Which operators carry a lower bound: 3 electrons in 4 orbitals of H₂B···H···CH₂CH₃ with H1 1.39 Å from B and 1.32 Å from C5

The reacting complex H₂B···H···CH₂CH₃, with H1 1.39 Å from B and 1.32 Å from C5, in a straight line. We keep 3 electrons in 4 localized ROHF/6-31G orbitals of the doublet, and freeze the other 22. Filled in the mean field: 1 = σ(B–H1–C5). Half filled: 2 = sp(B) − sp(C5). Empty: 3 = p(B), 4 = σ*(B–H1–C5).

Let a_p and b_p remove an up and a down electron from orbital p, and E_pq = a_p†a_q + b_p†b_q. Then H = Σ h_pq E_pq + ½ Σ (pq|rs) (E_pq E_rs − δ_qr E_ps) is defined by these rounded integrals, with h_pq = h_qp and (pq|rs) = (qp|rs) = (rs|pq). Any others are set to zero. That can drop small repulsion integrals, apart from their mean field, which we add to h. With that and the rounding, this H is only a model of the active space. Energies are in millihartree.
h11 = −1553, h22 = −1028, h33 = −824, h44 = −629, h12 = 26, h14 = 155, h24 = 26
(11|11) = 559, (11|22) = 434, (11|33) = 326, (11|44) = 559, (22|22) = 415, (22|33) = 321, (22|44) = 436, (33|33) = 481, (33|44) = 343, (44|44) = 598
(12|12) = 114, (13|13) = 16, (14|14) = 122, (23|23) = 23, (24|24) = 91, (34|34) = 16
(11|12) = −6, (11|14) = −110, (11|24) = −17, (22|12) = −20, (22|24) = −24, (33|12) = 93, (33|14) = 12, (33|24) = 91, (44|12) = −3, (44|14) = −122, (44|24) = −15
(12|14) = −8, (12|24) = 89, (13|23) = 18, (13|34) = 13, (23|34) = 18

E₀ is the lowest energy of this finite-basis H for N↑ = 2 up and N↓ = 1 down electrons. Write u_p = a_p†a_p and d_p = b_p†b_p for the occupations. ⟨H⟩ is linear in the moments, the expectation values of normal-ordered products, which make up the reduced density matrices (RDMs). As H is real, we can take the state to be real, so that a product and its adjoint have the same moment. Minimizing ⟨H⟩ over all values of the moments that meet a chosen set of necessary conditions is a semidefinite program, and gives a lower bound (the variational 2-RDM method, or bootstrap).

The N-representability conditions that we impose are:
- Sum rules: ⟨(N↑ − 2)X⟩ = ⟨(N↓ − 1)X⟩ = 0, where X is 1, a_p†a_q or b_p†b_q.
- Box bounds: a product of occupations has a moment between 0 and 1, and any other moment is within ±0.5.
- ⟨A†A⟩ ≥ 0 for each single operator A that is a product of one or two creators or annihilators.
- The square O†O has ⟨O†O⟩ ≥ 0 for every real combination O of the operators in a chosen basis, so that their moment matrix ⟨A†B⟩ is positive semidefinite. It has a block for each way of changing N↑ and N↓: a†a (with b†b and 1), a†b, b†a, aa, ba, bb, a†a†, a†b†, b†b†, a, b, a† and b†. Complete blocks give the P (pair), Q (hole pair) and G (particle–hole) conditions.

This H is small enough to diagonalize, so we do that first. To make a trial state, we take the main kets of the exact lowest state, and optimize and round their amplitudes. This trial state, which we don't normalize, gives an upper bound. In its kets, pq creates the singlet pair a_p†b_q† + a_q†b_p†, pp creates a_p†b_p†, and a lone p creates a_p†.
ψ = 200|11 2⟩ + 18|24 1⟩ − 14|44 2⟩ + 9|14 2⟩ + 5|33 1⟩ − 3|33 2⟩
Its energy is U ≈ −2842.263, and its correlation energy, counted from its first ket, is 21. The orbitals hold 1.98, 1.00, 0.00 and 0.02 electrons. By the gap we mean U minus the lower bound, and by a gain or loss a rise or fall of the lower bound. We also use E₀ to judge our progress and decide when to stop.

We start with all 137 operators in the basis. The bound is then −2842.337, and the gap is 0.074. Adding the T1 and T2 conditions as well, ⟨O†O + OO†⟩ ≥ 0 for every cubic O, would leave 0.074. The question is which of our operators the bound needs, if we let the gap grow to a limit of about 1.4. Choices are made before rounding, and ties or very near ties are broken arbitrarily. Gains, losses and computed bounds follow from the rounded gaps, so a very small gain or loss shows as zero. Moments, matrix entries, weights and other diagnostics are each rounded from unrounded values, so they can disagree in the last digits, or show as zero when small. Numbers are computed in floating point unless they are called proved. Proved bounds are rounded outwards, and the windows between them come from the printed numbers, as do percentages. By the minimizer we mean the optimal moments, taken near their analytic centre if they aren't unique.

Leaving aside the smallest blocks:
block | operators | gap without it | gap with no other block
a†a | 33 | 0.573 | 5.37
a†b | 16 | 0.115 | 555
b†a | 16 | 0.074 | 1385
aa | 6 | 0.074 | 2547
ba | 16 | 1.102 | 612
bb | 6 | 0.074 | 2564
a†a† | 6 | 0.074 | 2547
a†b† | 16 | 0.074 | 969
b†b† | 6 | 0.074 | 2646

The dual solution is a certificate: it writes ⟨H⟩ as the bound plus nonnegative terms, such as weighted squares. A term's slack is its value in ψ, so the slacks add up to the gap and show where the bound, or ψ, falls short. In a tight certificate, an operator's square can therefore have a large weight only if the operator nearly annihilates ψ. A certificate's split into squares isn't unique, so squares that we quote in different places can come from different splits.

These are some of the certificate's main squares:
weight | operator | slack
846 | b4a4 − 0.12 b1a4 − 0.09 b2a4 + 0.08 b1a1 + … | 0.001
607 | a1†b4 + 0.22 a2†b2 + 0.2 a1†b1 + 0.12 a1†b2 + … | 0.001
452 | b1a4 − 0.12 b2a4 − 0.09 b4a2 + 0.07 b4a1 + … | 0.020
423 | b2a4 + 0.28 b4a2 − 0.17 b4a1 + 0.16 b2a1 + … | 0.015
387 | b4a1 + 0.14 b2a2 − 0.06 b4a2 − 0.05 b2a1 + … | 0.003
151 | a1†a2 + 0.72 b4†b2 + 0.53 b1†b4 − 0.51 d2 + … | 0.012
85 | a2†a4 − 0.42 u1 + 0.39 b2†b4 + 0.42 + … | 0.003
66 | a1†a4 + 0.36 b1†b2 + 0.33 d2 − 0.33 u4 + … | 0.003
To see why b4a4 and b1a1 go together, note that b4a4|44 2⟩ = b1a1|11 2⟩. These kets have amplitudes −14 and 200 in ψ, so they cancel in b4a4 + 0.07 b1a1. Its square averages to 0 in ψ, against 0.0048 for b4a4 alone.
Since a1†b4 takes an electron from the nearly empty σ*(B–H1–C5), it nearly annihilates ψ, and its square averages to only 0.0048 there.
Since b1a4 takes an electron from the nearly empty σ*(B–H1–C5), it nearly annihilates ψ, and its square averages to only 0.0020 there.

We first remove the whole of blocks b†a, aa, bb, a†a†, a†b†, b†b†, a, b, a† and b†, which leaves a gap of 0.074. We then try removing each operator in turn, and drop a1†a3, a2†a3, a3†a1, a3†a2, u3, a3†a4, a4†a1, a4†a3, b1†b3, b2†b3, b3†b1, b3†b2, d3, b3†b4, b4†b3, a2†b3, a2†b4, b4a1, b1a3 and b2a3, which add little. That leaves a gap of 0.074. From here we remove one operator at a time. Removing an operator is like adding an infinite ε to its diagonal entry in the moment matrix. As ε grows, the bound falls at the rate Z, the operator's diagonal entry in the certificate's Gram matrix. But Z shrinks as other operators take over, at first over the range r = −Z/(dZ/dε). So Zr is a rough guide to the loss. It is usually too low, and far too low if the others can't take over fully. One extra solve gives Z and r for every operator, from the interior-point solver's Hessian on the central path at a barrier weight of gap/200. The first time, we try every removal by solving again. After that we try the four with the least Zr, five at random, and those that lost least when last tried. We take the one that loses least, and the tables show it with a random sample of the others that we tried.

Next we remove d2, which leaves a gap of 0.077.

With 44 operators left, the gap is 0.077. We try 13 removals, and show 6.
operator | Z | r | Zr | loss
u4 | 49 | 0.0015 | 0.074 | 0.176
a3†b2 | 1.6 | 0.0016 | 0.003 | 0.006
a3†b4 | 1.3 | 0.0012 | 0.002 | 13.02
a4†b3 | 25 | 0.00015 | 0.004 | 0.013
a4†b4 | 646 | 0.00080 | 0.52 | 0.705
b3a3 | 607 | 0.0029 | 1.8 | 59.7
We remove a3†b2, which moves an electron from sp(B) − sp(C5) to p(B) and flips its spin.

With 43 operators left, the gap is 0.083. We try 10 removals, and show 6.
operator | Z | r | Zr | loss
b4†b1 | 0.37 | 0.045 | 0.017 | 0.039
a1†b3 | 283 | 0.00063 | 0.18 | 13.11
a1†b4 | 195 | 0.00042 | 0.082 | 0.729
a4†b3 | 8.5 | 0.00086 | 0.007 | 0.008
a4†b4 | 636 | 0.00092 | 0.59 | 0.704
b2a2 | 57 | 0.00058 | 0.033 | 23.09
We remove a4†b3, which moves an electron from p(B) to σ*(B–H1–C5) and flips its spin.
The new minimizer has ⟨d3a1†a4⟩ = −0.00024 (0.00000 in ψ; coefficient 24 in ⟨H⟩, counting every term with this moment). For A = a1†b3, B = a4†b3, C = a3†b4 and D = a3†b1,
⟨A†A⟩ = ⟨d3⟩ − ⟨u1d3⟩ = 0.000250
⟨A†B⟩ = −⟨d3a1†a4⟩ = 0.00024, ⟨B†B⟩ = ⟨d3⟩ − ⟨u4d3⟩ = 0.00079
⟨A†C⟩ = −⟨a1†b4†b3a3⟩ = −0.00059, ⟨B†C⟩ = −⟨a3†b3†b4a4⟩ = −0.0011, ⟨C†C⟩ = ⟨d4⟩ − ⟨u3d4⟩ = 0.0066
⟨A†D⟩ = −⟨a1†b1†b3a3⟩ = 0.0155, ⟨B†D⟩ = −⟨a3†b3†b1a4⟩ = 0.0008, ⟨C†D⟩ = ⟨b1†b4⟩ − ⟨u3b1†b4⟩ = −0.048, ⟨D†D⟩ = ⟨d1⟩ − ⟨u3d1⟩ = 0.98
So O = A − 0.4B − 0.1C − 0.02D has ⟨O†O⟩ = −0.00013, against 0.00010 in ψ.

With 42 operators left, the gap is 0.091. We try 11 removals, and show 8.
operator | Z | r | Zr | loss
u1 | 119 | 0.0011 | 0.13 | 0.359
a1†a4 | 46 | 0.00044 | 0.020 | 0.032
u4 | 45 | 0.0014 | 0.063 | 0.172
d1 | 25 | 0.0010 | 0.025 | 0.068
b1†b4 | 47 | 0.0013 | 0.061 | 0.894
b4†b1 | 0.40 | 0.053 | 0.021 | 0.046
d4 | 47 | 0.00052 | 0.024 | 0.148
a3†b4 | 0.66 | 0.024 | 0.016 | 13.02
We remove a1†a4, which moves an electron from σ*(B–H1–C5) to σ(B–H1–C5). That makes d1 matter more: its loss rises from 0.068 to 0.177.
The new minimizer has ⟨u1u4⟩ = 0.0089 (0.0080 in ψ). For A = a1†a4, B = b4†b1 and C = u2,
⟨A†A⟩ = ⟨u4⟩ − ⟨u1u4⟩ = 0.00601
⟨A†B⟩ = ⟨a1†b1†b4a4⟩ = −0.0682, ⟨B†B⟩ = ⟨d1⟩ − ⟨d1d4⟩ = 0.98
⟨A†C⟩ = ⟨u2a1†a4⟩ = 0.0459, ⟨B†C⟩ = ⟨u2b1†b4⟩ = −0.05, ⟨C†C⟩ = ⟨u2⟩ = 0.99
So O = A + 0.07B − 0.04C has ⟨O†O⟩ = −0.00054, against 0.000066 in ψ.

With 41 operators left, the gap is 0.123. We try 18 removals, and show 6.
operator | Z | r | Zr | loss
u4 | 33 | 0.0087 | 0.29 | 78.3
a3†b1 | 0.11 | 0.80 | 0.088 | 0.166
a4†b4 | 496 | 0.0018 | 0.89 | 126.7
b2a1 | 47 | 0.0028 | 0.13 | 18.23
b3a1 | 98 | 0.0021 | 0.21 | 52.1
b2a2 | 64 | 0.00093 | 0.060 | 23.28
We remove a3†b1, which moves an electron from σ(B–H1–C5) to p(B) and flips its spin.
The new minimizer has ⟨u1d3⟩ = 0.0018 (0.0006 in ψ) and ⟨a1†b1†b3a3⟩ = −0.025 (−0.015 in ψ; coefficient 32 in ⟨H⟩). For A = a1†b3 and B = a3†b1,
⟨A†A⟩ = ⟨d3⟩ − ⟨u1d3⟩ = 0.00001
⟨A†B⟩ = −⟨a1†b1†b3a3⟩ = 0.025, ⟨B†B⟩ = ⟨d1⟩ − ⟨u3d1⟩ = 0.98
So O = A − 0.03B has ⟨O†O⟩ = −0.00061, against 0.00022 in ψ.

With 40 operators left, the gap is 0.289. We try 11 removals, and show 6.
operator | Z | r | Zr | loss
d1 | 31 | 0.0030 | 0.093 | 0.176
b4†b1 | 0.36 | 0.29 | 0.10 | 0.193
b4†b2 | 63 | 0.0037 | 0.23 | 9.38
a3†b4 | 0.89 | 0.017 | 0.015 | 13.00
b1a1 | 8.0 | 0.82 | 6.6 | 26.51
b1a4 | 420 | 0.010 | 4.2 | 16.99
We remove d1, which counts the down electrons in σ(B–H1–C5). That makes the constant matter more: its loss rises from 1.615 to 4.00.

With 39 operators left, the gap is 0.465. We try 15 removals, and show 6.
operator | Z | r | Zr | loss
a4†a2 | 3.2 | 0.44 | 1.4 | 2.000
b4†b1 | 0.30 | 0.25 | 0.075 | 0.127
d4 | 165 | 0.00089 | 0.15 | 0.417
b2a2 | 40 | 0.0025 | 0.10 | 23.36
b2a4 | 385 | 0.019 | 7.3 | 20.83
b4a4 | 1177 | 0.0047 | 5.5 | 25.21
We remove b4†b1, which moves an electron from σ(B–H1–C5) to σ*(B–H1–C5).

With 38 operators left, the gap is 0.592. We try 14 removals, and show 6.
operator | Z | r | Zr | loss
a4†a2 | 3.3 | 0.48 | 1.6 | 2.094
b2†b1 | 1.8 | 0.36 | 0.65 | 1.205
d4 | 43 | 0.0028 | 0.12 | 0.291
a1†b3 | 220 | 0.00013 | 0.029 | 13.00
b2a1 | 40 | 0.0053 | 0.21 | 18.27
b2a2 | 40 | 0.0032 | 0.13 | 23.44
We remove d4, which counts the down electrons in σ*(B–H1–C5).
The new minimizer has ⟨u1u4⟩ = 0.0155 (0.008 in ψ), ⟨u2u4⟩ = 0 (0.007 in ψ), ⟨u2⟩ = 0.9811 (0.991 in ψ), ⟨u1⟩ = 0.9922, ⟨u4⟩ = 0.0155, ⟨d4⟩ = 0.0073, ⟨u1u2⟩ = 0.9733, ⟨u1d4⟩ = 0.0012, ⟨u2d4⟩ = 0.0058 and ⟨u4d4⟩ = 0.0055. For O = u4 − d4 − 0.7 u1 + 0.7 u2,
⟨O†O⟩ = ⟨u4⟩ + ⟨d4⟩ + 0.49⟨u1⟩ + 0.49⟨u2⟩ − 2⟨u4d4⟩ − 1.4⟨u1u4⟩ + 1.4⟨u2u4⟩ + 1.4⟨u1d4⟩ − 1.4⟨u2d4⟩ − 0.98⟨u1u2⟩ = 0.9897 (diagonal) − 0.9930 (cross terms) = −0.0033, against 0.011 in ψ.

Every removal that we try now would take the gap past our limit, so we stop. A check of all the removals shows that the cheapest, of b2†b1, would raise it to 2.532. We end with these 37 operators, for which the bound is −2843.146 and the gap is 0.883:
Block a†a: 1, u1, a1†a2, a2†a1, u2, a2†a4, a4†a2, u4, b1†b2, b1†b4, b2†b1, b2†b4, b4†b2
Block a†b: all but a2†b3, a2†b4, a3†b1, a3†b2 and a4†b3
Block ba: all but b4a1, b1a3 and b2a3

Losses don't add. Two operators that can stand in for each other lose more together than the sum, and two that need each other lose less. We try a random 40 of the 490 pairs that share an orbital or a block. These are the three that lose most relative to the sum, the two that lose least, and two more at random:
A | B | without A | without B | without both
u1 | a1†b4 | 82.4 | 5.93 | 319
a1†a2 | b1a1 | 23.66 | 31.4 | 49.5
a4†a2 | b2†b1 | 2.80 | 1.649 | 6.97
b1†b4 | a4†b1 | 167.9 | 14.68 | 186.4
a1†b2 | b2a1 | 18.14 | 18.23 | 95.2
a3†b3 | b3a1 | 105.7 | 151.9 | 270.7
a4†b4 | b1a4 | 128.8 | 17.13 | 142.6

The sum-of-squares certificate for the conditions that we chose, rounded to rational numbers and verified in exact arithmetic, proves E₀ ≥ −2843.147. These are some of its main squares:
weight | operator | slack
1272 | b4a4 − 0.08 b1a4 + 0.08 b1a1 − 0.08 b2a4 + … | 0.03
671 | a4†b4 − 0.3 a3†b3 − 0.18 a1†b1 − 0.09 a4†b2 + … | 0.03
472 | b1a4 − 0.13 b2a2 − 0.08 b2a4 − 0.05 b4a2 + … | 0.04
380 | b2a4 + 0.09 b1a2 + 0.04 b4a2 − 0.03 b2a2 + … | 0.01
229 | b1†b2 + 0.74 b2†b4 + 0.65 a2†a4 + 0.76 + … | 0.13
186 | a1†b4 + 0.62 a2†b2 + 0.26 a2†b1 − 0.13 a4†b1 + … | 0.01
Note that b2a4|24 1⟩ = −b1a2|11 2⟩. These kets have amplitudes 18 and 200 in ψ, so they cancel in b2a4 + 0.09 b1a2. Its square averages to 0.000016 in ψ, against 0.0080 for b2a4 alone.

With the trial state, we have proved −2843.147 ≤ E₀ ≤ −2842.263, a window of 0.884, or 4.2% of ψ's correlation energy. Our earlier diagonalization gave E₀ ≈ −2842.337, so the lower bound is off by 0.810 and the upper by 0.074.